Counting the vibrational levels of ²⁰²Hg–⁴He

Let ρ = r/(4.2 Å) > 0 be the scaled separation in ²⁰²Hg–⁴He, and u = 1/ρ. Without rotation, in cm⁻¹,

H = −B d²/dρ² + V, B = 0.2435, V = −8.5u⁶ − 47u⁸ + 42.9u¹⁰.

B belongs to the reduced mass 3.925 daltons. V was fitted to counterpoise-corrected CCSD(T) energies in a diffuse triple-zeta basis from 3.6 to 8.0 Å (rms error 2% of the depth), so its coefficients are not the true long-range constants. The rounded numbers define H, whose continuum starts at 0.

Bound the number N of negative eigenvalues, and the scattering length of this model. All claims are about this model, not about experiment.

Bounds on the scattering length, and figures marked "at least" or "at most", are rounded outwards (lower ones down, upper ones up).

The substitution ψ(ρ) = ρφ(u) turns ⟨H⟩/B into ∫(φ′² + qφ²)du, where bound states have φ(0) = 0, and

q = V/(Bu⁴) ≈ −34.91u² − 193u⁴ + 176.2u⁶.

The long tail is now a finite well, since q ≥ 0 beyond u ≈ 1.11965. Bargmann's bound is the integral of u|q| over that well, about 13.71 + 63.38 − 54.39 = 22.7, so N ≤ 22.

The curve Au¹⁰ − Cu⁶ is solvable at zero energy, by u·exp(−√(A/B)u⁴/4) times Laguerre polynomials, and gains a level each time C/√(AB) passes 5, 13, 21, …. It lies under V for A = 18 and C = 30.68, as 22.18 − 47u² + 24.9u⁴ ≥ 0. Then C/√(AB) = 14.65, so N ≤ 2.

By Sturm's oscillation theorem, N is the number of nodes of the solution of φ″ = qφ that decays into the repulsive wall; it need not vanish at u = 0. Enclose q between staircases and integrate from a point beyond which q ≥ 0. The higher staircase, started with φ = 0, raises H and can only lose nodes. The lower one, started with φ′ = 0, can only gain them. On 6 steps of 0.19, with the phase 0.19√(−q) of each step in units of π:

u | q at most | phase | nodes so far | q at least | phase | nodes so far
1.14 to 0.95 | 15.4 | – | 0 | −59.3 | 0.47 | 0
0.95 to 0.76 | −50.6 | 0.43 | 0 | −61.3 | 0.47 | 1
0.76 to 0.57 | −25.6 | 0.31 | 1 | −50.7 | 0.43 | 1
0.57 to 0.38 | −8.5 | 0.18 | 1 | −25.7 | 0.31 | 2
0.38 to 0.19 | −1.5 | 0.07 | 1 | −8.6 | 0.18 | 2
0.19 to 0 | 0 | – | 1 | −1.6 | 0.08 | 2

These staircases give 1 ≤ N ≤ 2. Once the two counts agree, no level crosses zero between the staircases, and the scattering length −4.2φ′(0)/φ(0) Å lies between theirs. Starting from u = 1.5:

steps | N | scattering length (Å) | time
16 | 1 to 2 | no bound | 20 ms
64 | 1 | [−165, −6] | 90 ms
256 | 1 | [−26, −13] | 10 ms
1024 | 1 | [−19.7, −16.9] | 50 ms
4096 | 1 | [−18.58, −17.88] | 200 ms
16384 | 1 | [−18.32, −18.14] | 800 ms

So ²⁰²Hg–⁴He has exactly 1 vibrational level in this model. Bargmann's integral is 22.7 times that, and the solvable curve has 1 too many. The semiclassical count, the integer part of ∫√(−q)du/π + 3/8 = 1.927, is right. Gribakin and Flambaum's estimate of the length is 4.87975(1 − tan 1.4266698π) = −15.93 Å, which is too high by at least 2.2 Å. Some other isotopes, with 16384 steps:

pair | B | semiclassical | N | scattering length (Å)
²⁰⁰Hg–³He | 0.3217 | 1.72 | 1 | [1.531, 1.542]
¹⁹⁹Hg–³He | 0.3217 | 1.72 | 1 | [1.531, 1.542]
²⁰²Hg–³He | 0.3216 | 1.73 | 1 | [1.525, 1.537]

Gaps and ratios use the printed bounds unless stated. Intermediate decimals and uncertified values are each rounded from full precision.